Li²⁺ in a hemisphere with a harmonic potential and a Robin wall: local-energy bounds

In atomic units, H = −½∇² − 3/r + 0.125r² acts in the 3D continuum region r < 1.5, z > 0, with ∂ψ/∂r = −2ψ at r = 1.5 and ψ = 0 on the flat part of the boundary. Bound E, the lowest level with the angular factor cos θ, from both sides. Levels are counted within that sector.

Bounds are rounded outwards (lower ones down, upper ones up). Gaps come from the printed numbers.

The angular factor is an eigenfunction of the angular Laplacian with eigenvalue −2. Put r = 1.5x and write the radial function as r f(x). On 0 < x < 1,
  Hf = [−64x f″ − 256f′ − (576 − 81x³)f]/(288x).
The boundary condition is f′(1) = −4f(1). If f > 0 inside, E lies between the extremes of the local energy e = Hf/f (Barta). For e to stay finite, f needs f′(0) = −(9/4)f(0) (the cusp).

For f = a₀ + a₁x + a₂x² that means 9a₀ + 4a₁ = 0 and 4a₀ + 5a₁ + 6a₂ = 0, so f = 24 − 54x + 29x². It has a zero between 0 and 3/4, since f(3/4) = −3/16, and gives no bound.

Degree 3 allows:
  f = 20 − 45x + 37x² − 11x³,
  f′ = −45 + 74x − 33x²,
  f″ = 74 − 66x,
  288x·Hf = 2240x − 8640x² + 7956x³ − 3645x⁴ + 2997x⁵ − 891x⁶,
  e = (2240 − 8640x + 7956x² − 3645x³ + 2997x⁴ − 891x⁵)/(5760 − 12960x + 10656x² − 3168x³).
Expand both polynomials in x^j(1 − x)^(5 − j):
j | numerator | denominator | ratio
0 | 2240 | 5760 | 0.39
1 | 2560 | 15840 | 0.16
2 | −4204 | 16416 | −0.26
3 | −9217 | 8640 | −1.07
4 | −3785 | 2592 | −1.46
5 | 17 | 288 | 0.06
The denominators are positive, so f has no other zero and e is a weighted mean of the ratios. Rows 4 and 0, rounded outwards, prove −1.47 ≤ E ≤ 0.39. Subdivision sharpens that to −0.88 ≤ E ≤ 0.39, with e least near x = 0.82.

Degree 6 does better:
  f = 100 − 225x + 223x² − 134x³ + 55x⁴ − 15x⁵ + 2x⁶,
  f′ = −225 + 446x − 402x² + 220x³ − 75x⁴ + 12x⁵,
  f″ = 446 − 804x + 660x² − 300x³ + 60x⁴,
  288x·Hf = −13120x + 25920x² − 13276x³ − 11505x⁴ + 19791x⁵ − 12006x⁶ + 4455x⁷ − 1215x⁸ + 162x⁹,
  e = (−13120 + 25920x − 13276x² − 11505x³ + 19791x⁴ − 12006x⁵ + 4455x⁶ − 1215x⁷ + 162x⁸)/(28800 − 64800x + 64224x² − 38592x³ + 15840x⁴ − 4320x⁵ + 576x⁶).
Expand both polynomials in x^j(1 − x)^(8 − j):
j | numerator | denominator | ratio
0 | −13120 | 28800 | −0.4556
1 | −79040 | 165600 | −0.4773
2 | −199196 | 417024 | −0.4777
3 | −281561 | 598752 | −0.4702
4 | −248074 | 534240 | −0.4643
5 | −140932 | 302400 | −0.4660
6 | −50047 | 105696 | −0.4735
7 | −9860 | 20736 | −0.4755
8 | −794 | 1728 | −0.4595
Rows 2 and 0, rounded outwards, prove −0.4777 ≤ E ≤ −0.4555. Subdivision sharpens that to −0.4724 ≤ E ≤ −0.4555, with e least near x = 0.31.

The next level in the sector is Δ ≈ 5.42 higher. Polynomials fitted to flatten e about a numerical solution's energy, checked exactly, give:
degree | lower | upper | gap/Δ | seconds
4 | −0.55 | −0.36 | 0.035 | 0.006
6 | −0.4712 | −0.4680 | 5.9e-4 | 0.009
8 | −0.469605 | −0.469574 | 5.7e-6 | 0.01
10 | −0.46958988 | −0.46958965 | 4.2e-8 | 0.02

At E ≈ −0.4696 the eigenfunction's series begins 1 − 2.25x + 2.24x² − 1.38x³ + 0.658x⁴ − 0.292x⁵, and f/100 begins 1 − 2.25x + 2.23x² − 1.34x³ + 0.55x⁴ − 0.15x⁵. The printed f of degree 6 has ⟨r⟩ ≈ 0.9773, against 0.9772 for the eigenfunction (both uncertified). Its bounds are 0.0031 Δ apart, while its mean energy is only 4.6e-8 Δ above E (from unrounded values).

Local-energy bounds on the same level with ∂ψ/∂r = −σψ at r = 1.5:
σ | lower | upper
0 | −1.6073 | −1.6072
0.7 | −1.0571 | −1.0570
7 | 0.2038 | 0.2039
∞ (ψ = 0) | 0.6455 | 0.6456
The level crosses zero between σ = 0.7 and 7.